The anatomy of a DQG certificate for nitryl fluoride (NO₂F), (6e, 6o)

The model geometry is planar C2v, with these bond lengths in Å: N–F 1.43; each N–O 1.17. Angle: O1–N–O2 135°. H is the Coulomb Hamiltonian of 6 electrons in the 6 natural orbitals of a ¹A₁ CASSCF/cc-pVDZ solution, with 13 inner orbitals (7 a₁, 2 b₁, 4 b₂) kept full. This finite model is defined by its integrals in double precision, and its lower bounds say nothing about the continuum.

Orbitals (C2v labels; main atomic weights):
1 (a₁): σ(N–O); O 2p 53%, N 2s 29%
2 (b₂): σ(N–O); O 2p 61%, N 2p 37%
3 (a₂): nonbonding π; O 2p 99%
4 (b₁): π*(N–O); O 2p 53%, N 2p 41%
5 (a₁): σ*(N–O); O 2p 39%, N 2s 38%
6 (b₂): σ*(N–O); N 2p 40%, O 2p 33%, non-valence 12%

The determinant Φ with occupations |222000⟩ lies at −303.4279 hartree. E is H's lowest singlet eigenvalue, in millihartree (mEh) from there, and −E will be called the correlation energy. Which spin and symmetry blocks of the D, Q and G conditions carry the lower bound, and which squares hold its slack?

Energy bounds are rounded outwards (lower ones down, upper ones up). The gaps and percentages that follow come from the printed numbers, except the channels' shares in Φ and Ψ, which are rounded to add up to 100%.

⟨H⟩ is linear in the one- and two-electron density matrices (the moments), so its minimum under conditions that every state obeys is a lower bound, here certified in interval arithmetic. The minimizing moments are called the optimum. With annihilators a, occupations n = a†a and their total N, ⟨B†B⟩ ≥ 0 for any linear combination B of monomials aa (D), a†a† (Q) or a†a (G). For aaa (T1) or a†aa (T2), the three-electron terms cancel in ⟨B†B + BB†⟩ ≥ 0. T2′ is ⟨B†B + CC†⟩ ≥ 0, where C is of type a†aa and B adds single annihilators to it. The moments are spin-invariant, and obey the sum rules ⟨X(N − 6)⟩ = ⟨XS_z⟩ = 0 for X = 1 or a†a. So the 6 electrons form 6 singlet and 9 triplet pairs, as do the 6 holes. The singlet operators are P(p,q) = (a_p↑a_q↓ + a_q↑a_p↓)/√2, P(p,p) = a_p↑a_p↓ and C(p,q) = (a†_p↑a_q↑ + a†_p↓a_q↓)/√2, and the triplets are represented by R(p,q) = a_p↑a_q↑ and M(p,q) = a†_p↑a_q↓. Each condition thus splits into a singlet and a triplet channel, which are matrices with a row for each operator.

Full CI (52 ¹A₁ functions) gives a state Ψ with the leading weights |222000⟩ 0.941, |220200⟩ 0.036, |211110⟩ 0.0089, |112011⟩ 0.0048, |202002⟩ 0.0021, |022020⟩ 0.0021 and occupations 1.987, 1.977, 1.916, 0.084, 0.023, 0.012. Ψ proves E ≤ −99.898 and is numerically exact, so a lower bound's gap to that is its own slack. DQG gives E ≥ −105.99 in 0.03 s, a gap of 6.092 mEh, or 6.1% of the correlation energy.

The multipliers found write H − L = Σ w B†B, with L the bound and w ≥ 0 in mEh, up to the sum rules and the spin average. So in Φ the squares add up to −L = 105.99 mEh. These are the largest, with the leading terms of each normalized B (all such details are uncertified).
block | terms of B that annihilate Φ | its other terms | w | ⟨B†B⟩ in Φ | product
G singlet B₂ | 0.54 C(2,5) − 0.42 C(5,6) + 0.41 C(1,2) + … | 0.13 C(4,3) + 0.06 C(5,2) − 0.03 C(6,1) | 2009 | 0.022 | 44.2
G singlet A₁ | 0.74 C(2,6) − 0.66 C(1,5) + … | −0.09 C(3,3) − 0.08 C(5,1) + 0.08 C(6,2) + 0.04 C(2,2) + 0.04 C(1,1) | 1607 | 0.012 | 19.3
G singlet B₂ | 0.90 C(3,4) − 0.28 C(1,2) + 0.24 C(5,6) + … | 0.16 C(4,3) + 0.09 C(5,2) − 0.03 C(6,1) | 380 | 0.034 | 12.9
D singlet A₁ | 0.72 P(6,6) + 0.59 P(5,5) + 0.33 P(4,4) + … | 0.08 P(3,3) + 0.07 P(1,1) + 0.06 P(2,2) | 336 | 0.016 | 5.38
That is 77% of the sum.

In Ψ they add up to the gap, and the bound would be exact if every B annihilated Ψ. These are the largest there.
block | terms of B that annihilate Φ | its other terms | w | ⟨B†B⟩ in Ψ | product
G singlet B₁ | 0.77 C(4,5) + 0.38 C(3,2) − 0.29 C(1,4) + … | −0.01 C(4,1) | 214 | 0.0035 | 0.749
G singlet B₂ | 0.90 C(3,4) − 0.28 C(1,2) + 0.24 C(5,6) + … | 0.16 C(4,3) + 0.09 C(5,2) − 0.03 C(6,1) | 380 | 0.0019 | 0.722
G singlet B₂ | 0.54 C(2,5) − 0.42 C(5,6) + 0.41 C(1,2) + … | 0.13 C(4,3) + 0.06 C(5,2) − 0.03 C(6,1) | 2009 | 0.00030 | 0.603
G singlet A₂ | 0.68 C(1,3) + 0.60 C(4,6) − 0.28 C(3,1) + … | none above 0.01 | 90.6 | 0.0046 | 0.417
That is 41% of the sum.

Each channel's share of those two sums, over all its squares before rounding, and the bound without it:
channel | rows | in Φ | in Ψ | E ≥ without it | factor on the gap
D singlet | 21 | 9% | 10% | −108.69 | ×1.44
D triplet | 15 | < 1% | 1% | −106.18 | ×1.03
Q singlet | 21 | 8% | 5% | −107.94 | ×1.32
Q triplet | 15 | < 1% | 2% | −106.04 | ×1.01
G singlet | 36 | 73% | 65% | −344 | ×40.1
G triplet | 36 | 10% | 17% | −111.46 | ×1.90

Without the G singlet, the optimum violates G, for example on orbitals 2 [σ(N–O)], 3 [nonbonding π], 4 [π*(N–O)] and 5 [σ*(N–O)]. Take B₁ = a†₄↑a₃↑, B₂ = a†₃↓a₄↓ and B₃ = a†₂↑a₅↑.
rounded mean of | Ψ | optimum
B₁†B₁ = n₃↑(1−n₄↑) = n₃↑ − n₃↑n₄↑ | 0.958 | 0.947
B₂†B₂ = (1−n₃↓)n₄↓ = n₄↓ − n₃↓n₄↓ | 0.042 | 0.053
B₃†B₃ = (1−n₂↑)n₅↑ = n₅↑ − n₂↑n₅↑ | 0.007 | 0.049
B₁†B₂ = a†₃↑a₄↑a†₃↓a₄↓ = a†₃↑a†₃↓a₄↓a₄↑ | −0.186 | −0.223
B₁†B₃ = a†₃↑a₄↑a†₂↑a₅↑ = −a†₂↑a†₃↑a₅↑a₄↑ | −0.041 | −0.215
B₂†B₃ = a†₄↓a₃↓a†₂↑a₅↑ = −a†₂↑a†₄↓a₅↑a₃↓ | 0.010 | −0.001
For B = B₁ + 2B₂ + 2B₃, the last column gives ⟨B†B⟩ = 0.947 + 4×0.053 + 4×0.049 − 4×0.223 − 4×0.215 − 8×0.001 = −0.405, against 0.326 in Ψ.

Without the G triplet, the optimum violates G, for example on orbitals 3 [nonbonding π] and 4 [π*(N–O)]. Take B₁ = a†₄↑a₃↓ and B₂ = a†₃↑a₄↓.
rounded mean of | Ψ | optimum
B₁†B₁ = n₃↓(1−n₄↑) = n₃↓ − n₃↓n₄↑ | 0.953 | 0.945
B₂†B₂ = (1−n₃↑)n₄↓ = n₄↓ − n₃↑n₄↓ | 0.037 | 0.035
B₁†B₂ = a†₃↓a₄↑a†₃↑a₄↓ = −a†₃↑a†₃↓a₄↓a₄↑ | 0.186 | 0.192
In the last column the cross term's size exceeds the Cauchy–Schwarz limit √(0.945×0.035) = 0.182. For B = B₁ − 5B₂, ⟨B†B⟩ = 0.945 + 25×0.035 − 10×0.192 = −0.100, against 0.018 in Ψ.

Without the D singlet, the optimum violates D, for example on orbitals 3 [nonbonding π], 4 [π*(N–O)] and 6 [σ*(N–O)]. Take B₁ = a₃↓a₃↑, B₂ = a₄↓a₄↑ and B₃ = a₆↓a₆↑.
rounded mean of | Ψ | optimum
B₁†B₁ = n₃↑n₃↓ | 0.953 | 0.951
B₂†B₂ = n₄↑n₄↓ | 0.037 | 0.040
B₃†B₃ = n₆↑n₆↓ | 0.003 | 0.003
B₁†B₂ = a†₃↑a†₃↓a₄↓a₄↑ | −0.186 | −0.191
B₁†B₃ = a†₃↑a†₃↓a₆↓a₆↑ | −0.004 | −0.034
B₂†B₃ = a†₄↑a†₄↓a₆↓a₆↑ | 0.001 | −0.011
For B = B₁ + 3B₂ + 3B₃, the last column gives ⟨B†B⟩ = 0.951 + 9×0.040 + 9×0.003 − 6×0.191 − 6×0.034 − 18×0.011 = −0.210, against 0.191 in Ψ.

Without the Q singlet, the optimum violates Q, for example on orbitals 1 [σ(N–O)], 3 [nonbonding π] and 4 [π*(N–O)]. Take B₁ = a†₄↑a†₄↓, B₂ = a†₃↑a†₃↓ and B₃ = a†₁↑a†₁↓.
rounded mean of | Ψ | optimum
B₁†B₁ = (1−n₄↑)(1−n₄↓) = 1 − n₄↑ − n₄↓ + n₄↑n₄↓ | 0.953 | 0.951
B₂†B₂ = (1−n₃↑)(1−n₃↓) = 1 − n₃↑ − n₃↓ + n₃↑n₃↓ | 0.036 | 0.038
B₃†B₃ = (1−n₁↑)(1−n₁↓) = 1 − n₁↑ − n₁↓ + n₁↑n₁↓ | 0.003 | 0.003
B₁†B₂ = a₄↓a₄↑a†₃↑a†₃↓ = a†₃↑a†₃↓a₄↓a₄↑ | −0.186 | −0.190
B₁†B₃ = a₄↓a₄↑a†₁↑a†₁↓ = a†₁↑a†₁↓a₄↓a₄↑ | −0.011 | −0.059
B₂†B₃ = a₃↓a₃↑a†₁↑a†₁↓ = a†₁↑a†₁↓a₃↓a₃↑ | 0.003 | −0.003
For B = B₁ + 3B₂ + 3B₃, the last column gives ⟨B†B⟩ = 0.951 + 9×0.038 + 9×0.003 − 6×0.190 − 6×0.059 − 18×0.003 = −0.228, against 0.176 in Ψ.

Without the D triplet, the optimum violates D, for example on orbitals 1, 2 [σ(N–O)] and 5, 6 [σ*(N–O)]. Take B₁ = a₅↑a₁↑ and B₂ = a₆↑a₂↑.
rounded mean of | Ψ | optimum
B₁†B₁ = n₁↑n₅↑ | 0.0072 | 0.0070
B₂†B₂ = n₂↑n₆↑ | 0.0021 | 0.0010
B₁†B₂ = a†₁↑a†₅↑a₆↑a₂↑ | 0.0037 | 0.0036
In the last column the cross term's size exceeds the Cauchy–Schwarz limit √(0.0070×0.0010) = 0.0026. For B = B₁ − 2B₂, ⟨B†B⟩ = 0.0070 + 4×0.0010 − 4×0.0036 = −0.0034, against 0.0008 in Ψ.

Dropping a single symmetry block of G gives these lower bounds, and factors on the gap.
symmetry | rows | singlet | triplet
A₁ | 10 | −166.9 (×11.0) | −107.97 (×1.33)
A₂ | 8 | −107.04 (×1.17) | −106.04 (×1.01)
B₁ | 8 | −107.39 (×1.23) | −105.99 (×1.00)
B₂ | 10 | −294.1 (×31.9) | −109.43 (×1.56)

Adding three-index channels to DQG, one at a time:
added | rows | E ≥ | gap closed | seconds
T1 doublet | 70 | −102.14 | 63% | 0.05
T1 quartet | 20 | −105.44 | 9.0% | 0.04
T2′ doublet | 222 | −100.235 | 94% | 0.1
T2′ quartet | 90 | −101.98 | 66% | 0.06
all four | 402 | −100.235 | 94% | 0.2